A strict-correlation bound on the ground state of five electrons hopping on 11 sites of a square lattice

A finite lattice model has five spin-polarized electrons, at most one per site. The sites are A (1,0), B (3,0), C (0,1), D (1,1), E (2,1), F (3,1), G (4,1), H (0,2), J (1,2), K (3,2), L (3,3):

    A   B
  C D E F G
  H J   K
        L

The softened Coulomb pair energy 200/√(r² + 1) is rounded to w = 141, 115, 89, 82, 67, 63, 60, 53, 49, 47 at squared distances r² = 1, 2, 4, 5, 8, 9, 10, 13, 16, 17. An attraction −w to L (−200 on the site itself) gives the rounded site energies v = A −53, B −63, C −53, D −67, E −82, F −89, G −82, H −60, J −82, K −141, L −200. With n_i counting the particles on site i, the Hamiltonian is Ĥ = T + Σ v_i n_i + W, where W is the total repulsion and T hops with amplitude −t = −50 along the bonds AD, BF, CD, CH, DE, DJ, EF, FG, FK, HJ, KL. E₀ is its lowest eigenvalue.

Bounds are rounded outwards (lower ones down, upper ones up). Gaps come from the printed numbers.

The pair energies are
   B   C   D   E   F   G   H   J   K   L
A 89 115 141 115  82  60  82  89  67  53
B     60  82 115 141 115  53  67  89  63
C        141  89  63  49 141 115  60  53
D            141  89  63 115 141  82  67
E                141  89  82 115 115  82
F                    141  60  82 141  89
G                         47  60 115  82
H                            141  63  60
J                                 89  82
K                                    141

Upper bounds. Without hopping, the best configuration (list of occupied sites) is AGHKL, with repulsion 60 + 82 + 67 + 53 + 47 + 115 + 82 + 63 + 60 + 141 = 770 and site energy −536, so E₀ ≤ 234. A trial vector from diagonalizing 462 states gives E₀ ≤ 43.20, with ⟨n⟩ = A 0.49, B 0.45, C 0.22, D 0.41, E 0.13, F 0.41, G 0.90, H 0.65, J 0.17, K 0.23, L 0.93 (rounding makes them total 4.99). Gaps are relative to the 190.80 that hopping gains.

Lower bounds. For any potential u, Ĥ = (T + Σ (v_i + u_i) n_i) + (W − Σ u_i n_i). The first part describes free fermions, and is at least the sum of its lowest filled levels, which are rounded down here. The second is classical, and is at least its minimum over the 462 configurations.
1. Take u = 0. The filled levels sum to −236.03 − 189.83 − 170.01 − 111.55 − 100.02 = −807.44. The classical minimum is 704, at ABGHL. So E₀ ≥ −103.44 (gap 77%).
2. Take u = −v, which leaves bare hopping. The filled levels sum to −119.70 − 98.68 − 45.95 − 36.43 + 0.00 = −300.76. The classical minimum is 770 − 536 = 234, at AGHKL. So E₀ ≥ −66.76 (gap 58%).
3. Take the mean field of the trial occupations, Σ_{j≠i} w_ij ⟨n_j⟩, rounded and shifted: u = (59, 92, 97, 128, 199, 167, 31, 14, 148, 183, 0). The filled levels sum to −210.32 − 93.76 − 76.29 − 32.74 − 4.36 = −417.47. The classical minimum is 914 − 719 = 195, at BCEJK. So E₀ ≥ −222.47 (gap 139%).
4. Maximize over u, which is Kohn–Sham theory with the strictly correlated functional, and round: u = (31, 48, 23, 88, 110, 114, 51, 0, 64, 119, 46). The filled levels sum to −172.66 − 134.64 − 93.35 − 61.60 − 24.39 = −486.64. The classical minimum is 752 − 238 = 514, at AEGHL (tied with AFGHL, AFGJL, BCDKL, BCGJK, BCGJL, BDGHL, BDHKL and DFGHL). So E₀ ≥ 27.36 (gap 8.3%).

Before u is rounded, mixtures of the free ground states and of the classical minima share one density, A 0.43, B 0.44, C 0.28, D 0.41, E 0.16, F 0.40, G 0.83, H 0.66, J 0.23, K 0.25, L 0.92 (uncertified; rounding makes them total 5.01). The gap of 15.84 has two sources: the trial vector lies 1.89 above step 4's sum of levels and 13.95 above its classical minimum. Eight of the vector's likeliest configurations are
configuration | repulsion W | Σu | W − Σu above its minimum | probability
BDGHL | 747 | 233 | 0 | 0.096
AFGHL | 756 | 242 | 0 | 0.086
ABGHL | 704 | 176 | 14 | 0.082
DFGHL | 813 | 299 | 0 | 0.079
AGHKL | 770 | 247 | 9 | 0.042
DGHKL | 835 | 304 | 17 | 0.035
ACFGL | 787 | 265 | 8 | 0.032
ABCGL | 739 | 199 | 26 | 0.029

Changing the hopping, with u optimized anew and each gap relative to that hopping's gain:
t | E₀ ≥, with u = 0 | E₀ ≥, best u | E₀ ≤ | gap
3 | 106.3 | 232.636 | 232.960 | 31%
8 | 91.4 | 223.44 | 226.53 | 41%
30 | −4.9 | 131.24 | 144.55 | 15%
50 | −103.5 | 27.36 | 43.20 | 8.3%
80 | −256.6 | −138.18 | −120.70 | 4.9%
300 | −1561.0 | −1433.74 | −1411.73 | 1.3%